Extending a lower bound as orbitals are added: four lone pairs of TiF₅⁻

TiF₅⁻, trigonal bipyramidal at the metal. We keep 8 electrons in 7 localized RHF/def2-SVP orbitals, and freeze the other 60. Filled in the mean field: 1 = s(F4), 2 = pz(F4), 3 = px(F4), 4 = py(F4). Empty: 5 = outer px(F4), 6 = outer py(F4), 7 = outer sp(F4). Outer orbitals lie beyond the valence shells.

Let a_p and b_p remove an up and a down electron from orbital p, and E_pq = a_p†a_q + b_p†b_q. Then H = Σ h_pq E_pq + ½ Σ (pq|rs) (E_pq E_rs − δ_qr E_ps) is defined by these rounded integrals, with h_pq = h_qp and (pq|rs) = (qp|rs) = (rs|pq). Any others are set to zero. That can drop small repulsion integrals. With that and the rounding, this H is only a model of the active space. Energies are in millihartree.
h11 = −6616, h22 = −5609, h33 = −5677, h44 = −5721, h55 = −3596, h66 = −3578, h77 = −3547, h12 = −72, h17 = 252, h27 = 1301, h35 = 1388, h46 = 1385
(11|11) = 874, (11|22) = 802, (11|33) = 822, (11|44) = 830, (11|55) = 692, (11|66) = 694, (11|77) = 688, (22|22) = 802, (22|33) = 738, (22|44) = 744, (22|55) = 636, (22|66) = 637, (22|77) = 697, (33|33) = 834, (33|44) = 761, (33|55) = 706, (33|66) = 650, (33|77) = 650, (44|44) = 851, (44|55) = 654, (44|66) = 714, (44|77) = 656, (55|55) = 636, (55|66) = 582, (55|77) = 583, (66|66) = 640, (66|77) = 585, (77|77) = 672
(12|12) = 160, (13|13) = 163, (14|14) = 165, (15|15) = 46, (16|16) = 45, (17|17) = 47, (23|23) = 40, (24|24) = 41, (25|25) = 19, (26|26) = 18, (27|27) = 159, (34|34) = 41, (35|35) = 172, (36|36) = 18, (37|37) = 21, (45|45) = 19, (46|46) = 173, (47|47) = 21, (56|56) = 28, (57|57) = 34, (67|67) = 35
(11|17) = −38, (11|27) = −208, (11|35) = −224, (11|46) = −223, (22|12) = 30, (22|17) = −47, (22|27) = −201, (22|35) = −192, (22|46) = −192, (33|12) = 14, (33|17) = −40, (33|27) = −186, (33|35) = −224, (33|46) = −199, (44|12) = 16, (44|17) = −40, (44|27) = −190, (44|35) = −204, (44|46) = −228, (55|12) = 15, (55|17) = −33, (55|27) = −151, (55|35) = −174, (55|46) = −161, (66|12) = 16, (66|17) = −33, (66|27) = −151, (66|35) = −161, (66|46) = −173, (77|12) = 79, (77|17) = −41, (77|27) = −164, (77|35) = −163, (77|46) = −163
(12|17) = −47, (12|27) = −22, (12|35) = −16, (12|46) = −15, (13|15) = −49, (13|23) = 9, (13|25) = −12, (13|37) = −9, (13|57) = 30, (14|16) = −48, (14|24) = 10, (14|26) = −11, (14|47) = −8, (14|67) = 31, (15|23) = −7, (15|25) = 4, (15|37) = 11, (15|57) = −8, (16|24) = −7, (16|26) = 4, (16|47) = 11, (16|67) = −8, (17|27) = 42, (17|35) = 29, (17|46) = 30, (23|25) = −12, (23|37) = −11, (23|57) = 30, (24|26) = −12, (24|47) = −12, (24|67) = 30, (25|37) = 19, (25|57) = −8, (26|47) = 19, (26|67) = −8, (27|35) = 128, (27|46) = 128, (34|36) = −12, (34|45) = −13, (34|56) = 29, (35|46) = 135, (36|45) = 19, (36|56) = −6, (37|57) = −7, (45|56) = −7, (47|67) = −7

We have numbered the empty orbitals roughly in order of falling occupation, from a preliminary diagonalization of the whole active space. We begin with orbitals 1 to 5, dropping every term of H that has another, and then bring back the others one at a time. H, E₀, the operators and the sums over orbitals always refer to the orbitals kept so far.

E₀ is the lowest energy of this finite-basis H for 8 electrons with total spin 0. ⟨H⟩ is linear in the moments γ_pq = ⟨E_pq⟩ and Γ(pq|rs) = ⟨E_pq E_rs⟩ − δ_qr γ_ps, the spin-free one- and two-electron reduced density matrices (RDMs). As H is real, we can take the state to be real, with γ_pq = γ_qp and Γ(pq|rs) = Γ(rs|pq) = Γ(qp|sr). Minimizing ⟨H⟩ over all values of the moments that meet a chosen set of necessary conditions is a semidefinite program, and gives a lower bound (the variational 2-RDM method, or bootstrap).

Our operators are the excitations E_pq, the triplet excitations M_pq = √6 b_p†a_q, the singlet pairs S_pq = b_q a_p + b_p a_q, the triplet pairs T_pq = √6 a_q a_p, the hole pairs S† and T†, and c_p = √2 a_p and c†. The square roots only clear fractions. Averaging a state over all directions of its spin leaves γ and Γ unchanged, so we always do so, for trial states too. Then γ and Γ determine the averages of our operators' products. Normal ordering gives
⟨E_pq†E_rs⟩ = δ_pr γ_qs + Γ(qp|rs)
⟨M_pq†M_rs⟩ = 3δ_pr γ_qs − Γ(qp|rs) − 2Γ(qs|rp)
⟨S_pq†S_rs⟩ = Γ(pr|qs) + Γ(ps|qr)
For holes, add 2δ_pq w_rs + 2δ_rs w_pq − δ_ps w_rq − δ_rq w_ps to each Γ(pq|rs), where w = δ − γ.

The N-representability conditions that we impose are:
- Sum rules, two for the number of electrons and one for the total spin: Σ γ_pp = 8, Σ_r Γ(pq|rr) = 7γ_pq and Σ_r Γ(pr|rq) = −2γ_pq.
- Box bounds: 0 ≤ γ_pp ≤ 2, 0 ≤ Γ(pp|qq) ≤ 4, and any other γ is within ±1 and Γ within ±2.
- ⟨A†A⟩ ≥ 0 for each single operator A above.
- The square O†O has ⟨O†O⟩ ≥ 0 for every real combination O of the operators in a chosen basis, so that their moment matrix ⟨A†B⟩ is positive semidefinite. It has a block for each type of operator, and the constant 1 counts as type E. Complete blocks give the P (S, T), Q (S†, T†) and G (E, M) conditions. With only two holes, as at the start, Q alone would already be exact.

This H is small enough to diagonalize, so we do that first. To make a trial state, we take the main kets of the exact lowest state, and optimize and round their amplitudes. This trial state, which we don't normalize, gives an upper bound. In its kets, pq creates the singlet pair a_p†b_q† + a_q†b_p†, and pp creates a_p†b_p†.
ψ = 500|11 22 33 44⟩ − 29|11 22 44 55⟩ − 4|22 33 44 55⟩ − 3|11 22 33 55⟩ − 3|11 33 44 55⟩
Its energy is U ≈ −26327.517, and its correlation energy, counted from its first ket, is 10.5. The orbitals hold 2.00, 2.00, 1.99, 2.00 and 0.01 electrons. By the gap we mean U minus the lower bound, and by a gain or loss a rise or fall of the lower bound. We also solve with complete blocks beforehand, and use that bound and E₀ to judge our progress and decide when to stop.

We start with these operators in the basis:
Complete blocks: T†
The bound is then −29349.

At each step we look for single operators or small groups that would rule out the current minimizer, and shortlist them, mainly by cheap estimates that use ψ. We try each candidate by solving again, and keep the one that raises the bound most per operator. Those that we show or work through are picked afterwards: the winner, and a sample that favours large gains and violations. Choices are made before rounding, and ties or very near ties are broken arbitrarily. Gains, losses and computed bounds follow from the rounded gaps, so a very small gain or loss shows as zero. Moments, matrix entries, weights and other diagnostics are each rounded from unrounded values, so they can disagree in the last digits, or show as zero when small. Numbers are computed in floating point unless they are called proved. Proved bounds are rounded outwards, and the windows between them come from the printed numbers, as do percentages. By the minimizer we mean the optimal moments, taken near their analytic centre if they aren't unique.

In tables, O combines the new operators, and perhaps some already in the basis, so that its square has a negative average at the minimizer.

Steps 1 to 8, showing only what we keep:
step | gap | add | O | ⟨O†O⟩ | in ψ | gain
1 | 3021 | S11†, S22†, S35†, S44† | S11† + S22† − S35† + S44† | −48 | <0.1 | 1028
2 | 1993 | S33† | S11† + S33† | −8.0 | 0.02 | 516
3 | 1477 | S55† | S11† + S22† + S55† | −12 | 3.9 | 671
4 | 806 | S12† | S11† − S12† | −10 | <0.1 | 296
5 | 510 | M13, M15, M25 | M13 + M15 + M25 | −36 | <0.1 | 323
6 | 187.3 | M23 | M15 + M23 | −12 | <0.1 | 92.5
7 | 94.8 | M35, M55 | M35 − M55 | −6.1 | 0.02 | 82.7
8 | 12.07 | M12 | M12 + M55 | −4.0 | <0.01 | 12.00

With 14 operators added, the gap is 0.067. We stop here, and accept this gap against the 0.046 that complete blocks would leave. We try removing each operator in turn, and drop T14†, T24†, T34† and T45†, which add little. The gap is then 0.067.

The sum-of-squares certificate for the conditions that we chose, rounded to rational numbers and verified in exact arithmetic, proves E₀ ≥ −26327.585.

With the trial state, we have proved −26327.585 ≤ E₀ ≤ −26327.517, a window of 0.068, or 0.65% of ψ's correlation energy. Our earlier diagonalization gave E₀ ≈ −26327.563, so the lower bound is off by 0.022 and the upper by 0.046.

Now bring back orbital 6, outer py(F4). That can lower E₀, so the last lower bound need not hold.

As before, we first diagonalize H, solve with complete blocks, and make a trial state:
ψ = 200|11 22 33 44⟩ − 10|11 22 33 66⟩ − 10|11 22 44 55⟩ − 6|11 22 35 46⟩ + 2|11 22 34 56⟩ − 2|22 33 44 55⟩ − 2|22 33 44 66⟩ − |11 22 33 55⟩ + |11 22 55 66⟩
Its energy is U ≈ −26353.406, and its correlation energy, counted from its first ket, is 36. The orbitals hold 2.00, 2.00, 1.99, 1.99, 0.01 and 0.01 electrons.

With the basis that we have, the bound is −29878.

The dual solution is a certificate: it writes ⟨H⟩ as the bound plus nonnegative terms, such as weighted squares. A term's slack is its value in ψ, so the slacks add up to the gap and show where the bound, or ψ, falls short. In a tight certificate, an operator's square can therefore have a large weight only if the operator nearly annihilates ψ. A certificate's split into squares isn't unique, so squares that we quote in different places can come from different splits.

No operator in the basis acts on the new orbital yet. So for as long as box bounds account for over 30% of the gap, we try whole classes of operators that do, and keep the class that gains most per operator if it closes at least a fifth of the gap. The gap is 3525.
Slack in each block or other part of the certificate, leaving out any that rounds to zero: box bounds 3499, single operators 18, M 1, S† 7.
Terms with most slack, taking at most one from each block: 270(2 + Γ(35|64)) has 544; 270(2 + Γ(35|46)) has 502; 173(2 + Γ(46|46)) has 329.
The off-diagonal moments that lower the minimizer's energy most, relative to ψ, are γ46 = −0.57 (0.00 in ψ; coefficient 2770 in ⟨H⟩, counting every term with this moment), Γ(44|46) = 2 (0.00 in ψ; coefficient −456 in ⟨H⟩) and Γ(11|46) = 2 (0.00 in ψ; coefficient −446 in ⟨H⟩).
add | gain
E16, E26, E36, E46, E56 | 52
E16, E26, E36, E46, E56, E61, E62, E63, E64, E65, E66 | 797
E61, E62, E63, E64, E65 | 26
M16, M26, M36, M46, M56 | 411
M16, M26, M36, M46, M56, M61, M62, M63, M64, M65, M66 | 1425
M61, M62, M63, M64, M65 | 284
S16, S26, S36, S46, S56, S66 | 217
S16†, S26†, S36†, S46†, S56†, S66† | 1290
T16, T26, T36, T46, T56 | 0
T16†, T26†, T36†, T46†, T56† | 0
We keep S16†, S26†, S36†, S46†, S56† and S66†.

We try the classes once more, but the one that gains most per operator would close less than a fifth of the gap, so we leave it out.

Step 1. The gap is 2235. We try 19 candidates, and show 6.
Slack by part: box bounds 2155, single operators 14, M 1, S† 65.
Terms with most slack: 270(2 + Γ(35|64)) has 544; 270(2 + Γ(35|46)) has 502.
add | O | ⟨O†O⟩ | in ψ | gain
E35, E46 | E35 + E46 | −4.0 | 0.06 | 539
M46 | M12 + M46 | −12 | <0.1 | 270
M64 | M12 − M55 + M64 | −18 | 6.0 | 178
M66 | M12 + M66 | −4.0 | 0.02 | 125
S14† | S14† − S16† | −10 | <0.1 | 309
S45† | S36† + S45† | −8.0 | 0.02 | 264
We keep S14†, which puts a singlet pair into s(F4) and py(F4). Since S14† puts an electron into the nearly full s(F4), it nearly annihilates ψ, and its square averages to about 0 there. The new certificate has S14† in the square of S14† − 0.24 S16† − 0.06 S26†, with weight 174, and its cross terms with S14† supply −82 of the coefficient −446 of Γ(11|46) in ⟨H⟩.

Step 2. The gap is 1926. We try 20 candidates, and show 9.
(a) The minimizer has Γ(35|64) = −2 (0.01 in ψ; coefficient 270 in ⟨H⟩), γ55 = 0.01, γ66 = 0.00, Γ(35|53) = −0.01 and Γ(46|64) = 0.00. For O = E35 + E46,
⟨O†O⟩ = [γ55 + Γ(35|53)] + [γ66 + Γ(46|64)] + 2Γ(35|64) = 0.00 + 0.00 − 4.00 = −4.00, against 0.06 in ψ.
Adding E35 and E46 would constrain Γ(35|64), whose box-bound term has slack 544. They gain 539.
(b) The minimizer has Γ(34|65) = −2 (−0.01 in ψ; coefficient 58 in ⟨H⟩), Γ(33|66) = 0.00, Γ(36|63) = 0.00, Γ(44|55) = 0.00 and Γ(45|54) = 0.00. For O = S36 + S45,
⟨O†O⟩ = [Γ(33|66) + Γ(36|63)] + [Γ(44|55) + Γ(45|54)] + 2[Γ(34|65) + Γ(35|64)] = 0.00 + 0.00 − 8.00 = −8.00, against 0.02 in ψ.
Adding S36 and S45 would constrain Γ(35|64) and Γ(34|65), whose box-bound terms have slack 544 + 115 = 659. They gain 232.
(c) The minimizer has Γ(35|64) = −2 (0.01 in ψ; coefficient 270 in ⟨H⟩) and Γ(34|65) = −2 (−0.01 in ψ; coefficient 58 in ⟨H⟩). For A = S36† and B = S45†,
⟨A†A⟩ = 2 − γ33 − γ66 + Γ(33|66) + Γ(36|63) = 0.01
⟨A†B⟩ = Γ(34|65) + Γ(35|64) = −4, ⟨B†B⟩ = 2 − γ44 − γ55 + Γ(44|55) + Γ(45|54) = 0
So O = A + B has ⟨O†O⟩ = −8.0, against 0.02 in ψ.
Adding S45† would constrain Γ(35|64), Γ(46|55) and Γ(34|65), whose box-bound terms have slack 544 + 133 + 115 = 792. It gains 259.
Gains from other candidates: M34, M36 and M56 → 687; M34 and M56 → 500; M43 and M65 → 495; M44 → 124; M46 → 267; M64 → 166.
We keep E35 and E46. Since E35 puts an electron into the nearly full px(F4), it nearly annihilates ψ, and its square averages to only 0.015 there. The new certificate has E35 in the square of E35 + 0.91 E46, with weight 148, and its cross terms with E35 supply all of the coefficient 270 of Γ(35|64) in ⟨H⟩.

Step 3. The gap is 1387. We try 27 candidates, and show 10.
Slack by part: box bounds 1305, single operators 11, E 8, M 1, S† 62.
Terms with most slack: 270(2 + Γ(35|46)) has 502; 69(2 + Γ(35|66)) has 139.
(a) The minimizer has Γ(36|45) = −2 (0.04 in ψ; coefficient 38 in ⟨H⟩), Γ(35|46) = −2 (−0.14 in ψ; coefficient 270 in ⟨H⟩), γ44 = 1.99, γ55 = 0.01, Γ(33|55) = 0.01, Γ(35|53) = 0.00, Γ(44|66) = 0.00 and Γ(46|64) = 0.00. For O = M35 − 0.6 M64,
⟨O†O⟩ = [3γ55 − 2Γ(33|55) − Γ(35|53)] + 0.36[3γ44 − 2Γ(44|66) − Γ(46|64)] + 1.2[Γ(35|46) + 2Γ(36|45)] = 0.01 + 2.15 − 7.20 = −5.04, against 2.1 in ψ.
Adding M64 would constrain Γ(35|46), Γ(46|55), Γ(36|45), Γ(12|46) and Γ(16|42), whose box-bound terms have slack 502 + 133 + 78 + 16 + 16 = 745. It gains 165.
(b) The minimizer has Γ(33|44) = 3.96, Γ(34|43) = −1.98, Γ(55|66) = 0.00 and Γ(56|65) = 0.00. For O = S56 + 0.8 S34,
⟨O†O⟩ = [Γ(55|66) + Γ(56|65)] + 0.64[Γ(33|44) + Γ(34|43)] + 1.6[Γ(35|46) + Γ(36|45)] = 0.00 + 1.27 − 6.40 = −5.13, against 1.1 in ψ.
Adding S34 and S56 would constrain Γ(35|46) and Γ(36|45), whose box-bound terms have slack 502 + 78 = 580. They gain 146.
(c) For O = E35 + 0.6 E64,
⟨O†O⟩ = [γ55 + Γ(35|53)] + 0.36[γ44 + Γ(46|64)] + 1.2Γ(35|46) = 0.01 + 0.72 − 2.40 = −1.67, against 0.57 in ψ.
Adding E64 would constrain Γ(35|46), whose box-bound term has slack 502. It gains 488.
Gains from other candidates: the constant → 51; E21 → 32; E34 and E56 → 116; E53 → 483; E66 → 207; M46 → 210; S24† → 96.
We keep E64, which moves an electron from py(F4) to outer py(F4).

Step 4. The gap is 899. We try 30 candidates, and show 9.
Slack by part: box bounds 803, single operators 8, E 20, M 1, S† 67.
Terms with most slack: 69(2 + Γ(35|66)) has 139; 66(2 + Γ(46|55)) has 133.
(a) The minimizer has Γ(12|64) = 2 (0.00 in ψ; coefficient −30 in ⟨H⟩) and Γ(14|62) = 2 (0.00 in ψ; coefficient −22 in ⟨H⟩). For A = S16† and B = S24†,
⟨A†A⟩ = 2 − γ11 − γ66 + Γ(11|66) + Γ(16|61) = 0
⟨A†B⟩ = Γ(12|64) + Γ(14|62) = 4, ⟨B†B⟩ = 2 − γ22 − γ44 + Γ(22|44) + Γ(24|42) = 0
So O = A − B has ⟨O†O⟩ = −8.0, against less than 0.01 in ψ.
Adding S24† would constrain Γ(12|64), Γ(14|62), Γ(24|62) and Γ(22|46), whose box-bound terms have slack 60 + 44 + 20 + 9 = 133. It gains 96.
(b) The minimizer has Γ(14|62) = 2 (0.00 in ψ; coefficient −22 in ⟨H⟩), Γ(12|64) = 2 (0.00 in ψ; coefficient −30 in ⟨H⟩), γ22 = 2, γ66 = 0.01, Γ(11|22) = 4.00, Γ(12|21) = −2.00, Γ(44|66) = 0.00 and Γ(46|64) = 0.00. For O = M12 + M46,
⟨O†O⟩ = [3γ22 − 2Γ(11|22) − Γ(12|21)] + [3γ66 − 2Γ(44|66) − Γ(46|64)] − 2[Γ(12|64) + 2Γ(14|62)] = 0.00 + 0.03 − 12.00 = −11.97, against less than 0.1 in ψ.
Adding M46 would constrain Γ(46|55), Γ(34|65), Γ(12|64) and Γ(14|62), whose box-bound terms have slack 133 + 115 + 60 + 44 = 352. It gains 208.
Gains from other candidates: the constant → 53; E11 → 46; E21 → 92; E33 → 22; E55 → 151; E66 → 206; T46† → 56.
We keep M46, which moves an electron from outer py(F4) to py(F4) and flips its spin.

Step 5. The gap is 691. We try 30 candidates, and show 9.
add | O | ⟨O†O⟩ | in ψ | gain
1 | E46 + 0.6 | −0.83 | 0.37 | 55
E21 | E21 − E46 | −4.0 | 0.01 | 70
E66 | E35 + E66 | −3.9 | 0.03 | 208
M33 | M33 + M46 | −6.3 | 0.03 | 6
M53 | M46 − 0.5 M53 | −2.9 | 1.4 | 81
M66 | M46 − M66 | −6.5 | 0.03 | 138
S24† | S16† − S24† | −2.0 | <0.01 | 38
T36, T45, T56 | T56 + 0.8 T36 − 0.6 T45 | −9.5 | 0.05 | 267
T46† | T12† − T46† | −8.0 | <0.01 | 56
We keep E66, which counts the electrons in outer py(F4).

Steps 6 to 15, showing only what we keep:
step | gap | add | O | ⟨O†O⟩ | in ψ | gain
6 | 483 | E55 | E46 + E55 | −3.9 | 0.03 | 116
7 | 367 | M64 | M35 − 0.5 M64 | −2.8 | 1.4 | 98
8 | 268.6 | E21 | E21 + E66 | −4.0 | 0.02 | 62.1
9 | 206.5 | T46† | T12† − T46† | −8.0 | <0.01 | 55.9
10 | 150.6 | E53 | E46 + 0.2 E53 | −0.045 | 0.039 | 40.9
11 | 109.7 | E33 | E46 − 0.4 E33 | −0.95 | 0.65 | 28.1
12 | 81.6 | M56, M65 | M56 − M65 | −12 | <0.1 | 47.1
13 | 34.5 | E11 | E46 + 0.8 E11 − 0.6 E33 | −3.0 | 0.19 | 20.2
14 | 14.33 | S34† | S34† + S36† | −0.36 | 0.011 | 7.49
15 | 6.84 | M36 | M36 + M65 | −0.67 | 0.031 | 1.15

With 23 operators added, the gap is 5.69. We stop here to keep the program small. We try removing each operator in turn, and drop M13, which adds little. The gap is then 5.75.

The sum-of-squares certificate for the conditions that we chose, rounded to rational numbers and verified in exact arithmetic, proves E₀ ≥ −26359.16.

With the trial state, we have proved −26359.16 ≤ E₀ ≤ −26353.40, a window of 5.76, or 16% of ψ's correlation energy. Our earlier diagonalization gave E₀ ≈ −26353.93, so the lower bound is off by 5.23 and the upper by 0.53.

Now bring back orbital 7, outer sp(F4).

As before, we first diagonalize H, solve with complete blocks, and make a trial state:
ψ = 500|11 22 33 44⟩ − 24|11 22 33 66⟩ − 24|11 22 44 55⟩ − 21|11 33 44 77⟩ − 14|11 22 35 46⟩ − 12|11 27 33 46⟩ − 12|11 27 35 44⟩ + 5|12 33 44 77⟩ + 4|11 22 34 56⟩ + 4|11 23 44 57⟩ + 4|11 24 33 67⟩ − 4|22 33 44 55⟩ − 4|22 33 44 66⟩ − 4|22 33 44 77⟩ − 3|11 22 33 55⟩ − 3|11 22 33 77⟩ − 3|11 22 44 66⟩ − 3|11 22 44 77⟩ − 3|11 33 44 55⟩ − 3|11 33 44 66⟩ + 2|11 22 55 66⟩ + 2|11 27 35 66⟩ + 2|11 27 46 55⟩ + 2|11 33 66 77⟩ + 2|11 35 46 77⟩ + 2|11 44 55 77⟩ + 2|13 22 44 57⟩ + 2|14 22 33 67⟩ − 2|17 22 33 46⟩ − 2|17 22 35 44⟩
Its energy is U ≈ −26388.211, and its correlation energy, counted from its first ket, is 71. The orbitals hold 2.00, 1.99, 1.99, 1.99, 0.01, 0.01 and 0.01 electrons.

With the basis that we have, the bound is −33374.

The gap is 6986.
Off the diagonal, the energy is lowered most by Γ(11|27) = 2 (0.00 in ψ; coefficient −416 in ⟨H⟩), Γ(35|44) = 2 (0.00 in ψ; coefficient −408 in ⟨H⟩), Γ(22|27) = 2 (0.00 in ψ; coefficient −402 in ⟨H⟩) and Γ(22|46) = 2 (0.00 in ψ; coefficient −384 in ⟨H⟩).
add | gain
E17, E27, E37, E47, E57, E67 | 3339
E17, E27, E37, E47, E57, E67, E71, E72, E73, E74, E75, E76, E77 | 5140
E71, E72, E73, E74, E75, E76 | 2619
M17, M27, M37, M47, M57, M67 | 2213
M17, M27, M37, M47, M57, M67, M71, M72, M73, M74, M75, M76, M77 | 4704
M71, M72, M73, M74, M75, M76 | 1824
S17, S27, S37, S47, S57, S67, S77 | 509
S17†, S27†, S37†, S47†, S57†, S67†, S77† | 3152
T17, T27, T37, T47, T57, T67 | 0
T17†, T27†, T37†, T47†, T57†, T67† | 33
We keep E17, E27, E37, E47, E57 and E67.

The gap is 3647.
Slack by part: box bounds 3586, single operators 9, E 43, M 1, S† 7, T† 1.
Terms with most slack: 159(2 + Γ(27|27)) has 305; 126(2 + Γ(12|77)) has 252.
Off the diagonal, the energy is lowered most by Γ(35|44) = 2 (0.00 in ψ; coefficient −408 in ⟨H⟩), Γ(22|27) = 2 (0.00 in ψ; coefficient −402 in ⟨H⟩), Γ(22|46) = 2 (0.00 in ψ; coefficient −384 in ⟨H⟩) and Γ(27|44) = 2 (0.00 in ψ; coefficient −380 in ⟨H⟩).
add | gain
E71, E72, E73, E74, E75, E76 | 1090
E71, E72, E73, E74, E75, E76, E77 | 1801
M17, M27, M37, M47, M57, M67 | 1758
M17, M27, M37, M47, M57, M67, M71, M72, M73, M74, M75, M76, M77 | 2903
M71, M72, M73, M74, M75, M76 | 621
S17, S27, S37, S47, S57, S67, S77 | 686
S17†, S27†, S37†, S47†, S57†, S67†, S77† | 2726
T17, T27, T37, T47, T57, T67 | 520
T17†, T27†, T37†, T47†, T57†, T67† | 787
We keep S17†, S27†, S37†, S47†, S57†, S67† and S77†.

The gap is 921.
Off the diagonal, the energy is lowered most by Γ(27|44) = 2 (0.00 in ψ; coefficient −380 in ⟨H⟩), γ46 = −0.11 (0.00 in ψ; coefficient 2770 in ⟨H⟩) and Γ(22|27) = 0.33 (0.00 in ψ; coefficient −402 in ⟨H⟩).
add | gain
E71, E72, E73, E74, E75, E76 | 144
E71, E72, E73, E74, E75, E76, E77 | 178
M17, M27, M37, M47, M57, M67 | 478
M17, M27, M37, M47, M57, M67, M71, M72, M73, M74, M75, M76, M77 | 717
M71, M72, M73, M74, M75, M76 | 320
S17, S27, S37, S47, S57, S67, S77 | 21
T17, T27, T37, T47, T57, T67 | 17
T17†, T27†, T37†, T47†, T57†, T67† | 591
We keep T17†, T27†, T37†, T47†, T57† and T67†.

Step 1. The gap is 330. We try 30 candidates, and show 9.
Terms with most slack: the square of S22† + 0.91 S77† + 0.61 S12† + 0.6 S11† + … with weight 23 has 104; 38(2 + Γ(26|47)) has 77.
(a) The minimizer has Γ(67|67) = −1.39 (0.00 in ψ; coefficient 35 in ⟨H⟩), Γ(57|57) = −1.33 (0.00 in ψ; coefficient 34 in ⟨H⟩), Γ(55|55) = 0.02, Γ(56|56) = 0.00, Γ(66|66) = 0.03 and Γ(77|77) = 0. For O = S77 + 0.7 S55 + 0.7 S66,
⟨O†O⟩ = 2Γ(77|77) + 0.98Γ(55|55) + 0.98Γ(66|66) + 2.8Γ(57|57) + 2.8Γ(67|67) + 1.96Γ(56|56) = 0.00 + 0.02 + 0.03 − 3.72 − 3.89 + 0.00 = −7.56, against 0.03 in ψ.
Adding S55, S66 and S77 gains 75.
(b) The minimizer has Γ(26|47) = −2 (0.03 in ψ; coefficient 38 in ⟨H⟩), Γ(22|44) = 3.84, Γ(24|42) = −1.92, Γ(27|46) = −0.30, Γ(66|77) = 0.03 and Γ(67|76) = −0.03. For O = S67 + 0.7 S24,
⟨O†O⟩ = [Γ(66|77) + Γ(67|76)] + 0.49[Γ(22|44) + Γ(24|42)] + 1.4[Γ(26|47) + Γ(27|46)] = 0.00 + 0.94 − 3.22 = −2.28, against 0.86 in ψ.
Adding S24 and S67 gains 82.
(c) The minimizer has γ22 = 1.94, γ66 = 0.03, Γ(22|77) = 0.05, Γ(27|72) = 0.05, Γ(44|66) = 0.03 and Γ(46|64) = 0.00. For O = M46 − 0.5 M72,
⟨O†O⟩ = [3γ66 − 2Γ(44|66) − Γ(46|64)] + 0.25[3γ22 − 2Γ(22|77) − Γ(27|72)] + [2Γ(26|47) + Γ(27|46)] = 0.03 + 1.42 − 4.30 = −2.85, against 1.5 in ψ.
Adding M72 gains 104.
Gains from other candidates: E52 → 24; E62 → 66; E77 → 54; M27 → 74; S23† → 40; S24† → 97.
We keep M72, which moves an electron from pz(F4) to outer sp(F4) and flips its spin.

Step 2. The gap is 225.8. We try 30 candidates, and show 14.
Slack by part: box bounds 1, single operators 9, E 50, M 12, S† 147, T† 7.
Terms with most slack: the square of S22† + 0.88 S77† + 0.6 S12† + 0.56 S11† + … with weight 24 has 104; the square of E27 + 0.52 E35 + 0.34 E46 + 0.31 E17 + … with weight 511 has 45.
(a) The minimizer has Γ(67|67) = −1.40 (0.00 in ψ; coefficient 35 in ⟨H⟩), γ66 = 0.03, γ77 = 0.05 and Γ(67|76) = −0.03. For O = E67 + E76,
⟨O†O⟩ = [γ77 + Γ(67|76)] + [γ66 + Γ(67|76)] + 2Γ(67|67) = 0.02 + 0.00 − 2.80 = −2.78, against 0.03 in ψ.
Adding E76 gains 23.6.
(b) The minimizer has Γ(66|66) = 0.03 and Γ(77|77) = 0. For O = S66 + S77,
⟨O†O⟩ = 2Γ(66|66) + 2Γ(77|77) + 4Γ(67|67) = 0.06 + 0.00 − 5.60 = −5.54, against 0.02 in ψ.
Adding S66 and S77 gains 23.5.
Gains from other candidates: the constant → 2.5; E25 → 3.3; E26 → 3.1; E72 → 52.8; E77 → 56.3; M11 → 2.5; M33 → 3.1; M67 and M76 → 22.6; M71 → 7.4; S55, S66 and S77 → 78.2; S23† → 13.9; S24† → 25.5.
We keep E77, which counts the electrons in outer sp(F4). The new certificate has E77 in the square of E27 + 0.85 E21 + 0.82 E77 + 0.63 E35 + …, with weight 57, and its cross terms with E77 supply 79 of the coefficient 158 of Γ(12|77) in ⟨H⟩.

Steps 3 to 14, showing only what we keep:
step | gap | add | O | ⟨O†O⟩ | in ψ | gain
3 | 169.5 | E72 | E46 + 0.8 E35 + 0.2 E72 + 0.1 E53 | −0.079 | 0.040 | 46.1
4 | 123.4 | S55, S66, S77 | S77 + 0.7 S55 + 0.7 S66 | −7.8 | 0.03 | 78.7
5 | 44.7 | S13† | S13† + 0.3 S57† | −0.17 | 0.16 | 9.1
6 | 35.6 | M27 | M27 − M55 | −0.46 | 0.036 | 6.4
7 | 29.21 | M53 | M35 + 0.9 M27 − 0.1 M53 − 0.1 M72 | −0.082 | 0.032 | 5.91
8 | 23.30 | S24† | S24† − S47† | −0.28 | 0.013 | 2.83
9 | 20.47 | E71 | E46 + 0.8 E35 + 0.1 E53 + 0.1 E64 + 0.1 E72 + 0.06 E71 | −0.0052 | 0.0035 | 2.63
10 | 17.84 | S23† | S23† − 0.7 S37† | −0.024 | 0.0080 | 1.84
11 | 16.00 | T26† | T26† + 0.9 T47† | −0.037 | 0.0029 | 1.30
12 | 14.70 | S27 | S27 − S66 | −0.44 | 0.023 | 1.19
13 | 13.51 | S45† | S45† − 0.9 S34† | −0.070 | 0.012 | 0.64
14 | 12.87 | S46 | S46 − S55 | −0.34 | 0.025 | 0.64

Step 15. The gap is 12.23. We try 30 candidates, and show 7.
Terms with most slack: the square of S11† + 0.58 S12† + 0.52 S33† + 0.48 S44† + … with weight 130 has 3.2; the square of E27 + 0.99 E35 + 0.7 E46 + 0.16 E64 + … with weight 366 has 0.9.
Gains from some candidates: E12 → 0.48; E22 → 0.26; M13 → 0.15; M22 → 0.43; S17 → 0.20; S44 → 0.39; T24† → 0.17.
A larger group can help where its members can't. So when progress is slow, we may also add many of a block's operators at once, and repeatedly drop those that the certificate needs least. Of the groups along the way that are small enough for one step (never over 14) and keep over 15% of the gain that the pruning starts with, we take the one that gains most per operator. Blocks that are hardly violated or lack fewer than four operators are left out. A dash means that the operators added gain too little to be worth pruning, or that pruning left no such group.
block | lowest eigenvalue if complete | missing operators | gain from all | group left by pruning | its gain | per operator
E | −0.20 | 32 | 7.75 | E13, E15, E22, E25, E31, E32, E34, E42, E52, E56, E73 | 3.28 | 0.30
M | −0.25 | 35 | 3.95 | M22, M71 | 0.79 | 0.40
S | −0.17 | 23 | 2.12 | S22, S44 | 0.67 | 0.34
T | −0.021 | 21 | 1.57 | T17, T27, T36, T45 | 1.29 | 0.32
T† | −0.29 | 7 | 1.87 | T36†, T45† | 1.11 | 0.56
c† | −0.00019 | 7 | 0.02 | – | – | –
We keep T36† and T45†.

With 37 operators added, the gap is 11.12. We stop here to keep the program small. We try removing each operator in turn, and drop 9 that add little. We keep these, with a gap of 11.36:
Block E: E11, E17, E21, E27, E33, E35, E46, E53, E55, E64, E66, E71, E72, E77
Block M: M12, M27, M35, M36, M46, M53, M55, M64, M65, M72
Block S: S27, S46, S55, S66, S77
Block S†: all but S15† and S25†
Block T†: all but T14†, T16†, T24†, T34†, T56† and T57†

The sum-of-squares certificate for the conditions that we chose, rounded to rational numbers and verified in exact arithmetic, proves E₀ ≥ −26399.57. These are some of its main squares:
weight | operator | slack
539 | E46 + 0.45 E27 + 0.42 E35 + 0.11 E53 + … | 0.5
428 | E27 + 0.28 E35 + 0.07 E64 + 0.07 E53 + … | 0.5
388 | E35 − 0.17 E11 + 0.16 E33 + 0.15 E17 + … | 0.3
94 | T26† + 0.98 T47† + … | 0.4
87 | T25† + 0.92 T37† + 0.08 T13† + 0.06 T23† | 0.3
To see why E46 and E53 go together, note that E46|11 22 35 46⟩ = 2 E53|11 22 33 44⟩ and E46|11 22 34 56⟩ = −E53|11 22 33 44⟩. In ψ, |11 22 35 46⟩, |11 22 34 56⟩ and |11 22 33 44⟩ have amplitudes −14, 4 and 500, so they cancel in E46 + 0.064 E53. Its square averages to 0.011 in ψ, against 0.019 for E46 alone.
Note that E27|11 27 33 46⟩ = 2 E64|11 22 33 44⟩ and E27|11 24 33 67⟩ = −E64|11 22 33 44⟩. In ψ, |11 27 33 46⟩, |11 24 33 67⟩ and |11 22 33 44⟩ have amplitudes −12, 4 and 500, so they cancel in E27 + 0.056 E64. Its square averages to 0.010 in ψ, against 0.016 for E27 alone.

With the trial state, we have proved −26399.57 ≤ E₀ ≤ −26388.21, a window of 11.36, or 16% of ψ's correlation energy. Our earlier diagonalization gave E₀ ≈ −26388.75, so the lower bound is off by 10.82 and the upper by 0.54.

Here is a summary, with the gaps that complete blocks would leave, alone and with the T1 and T2 conditions (⟨O†O + OO†⟩ ≥ 0 for every cubic O):
orbitals | operators kept | gap | with P, Q and G | with T1 and T2 too
5 | 20 | 0.067 | 0.046 | 0.046
6 | 42 | 5.75 | 0.818 | 0.561
7 | 70 | 11.36 | 1.520 | 0.628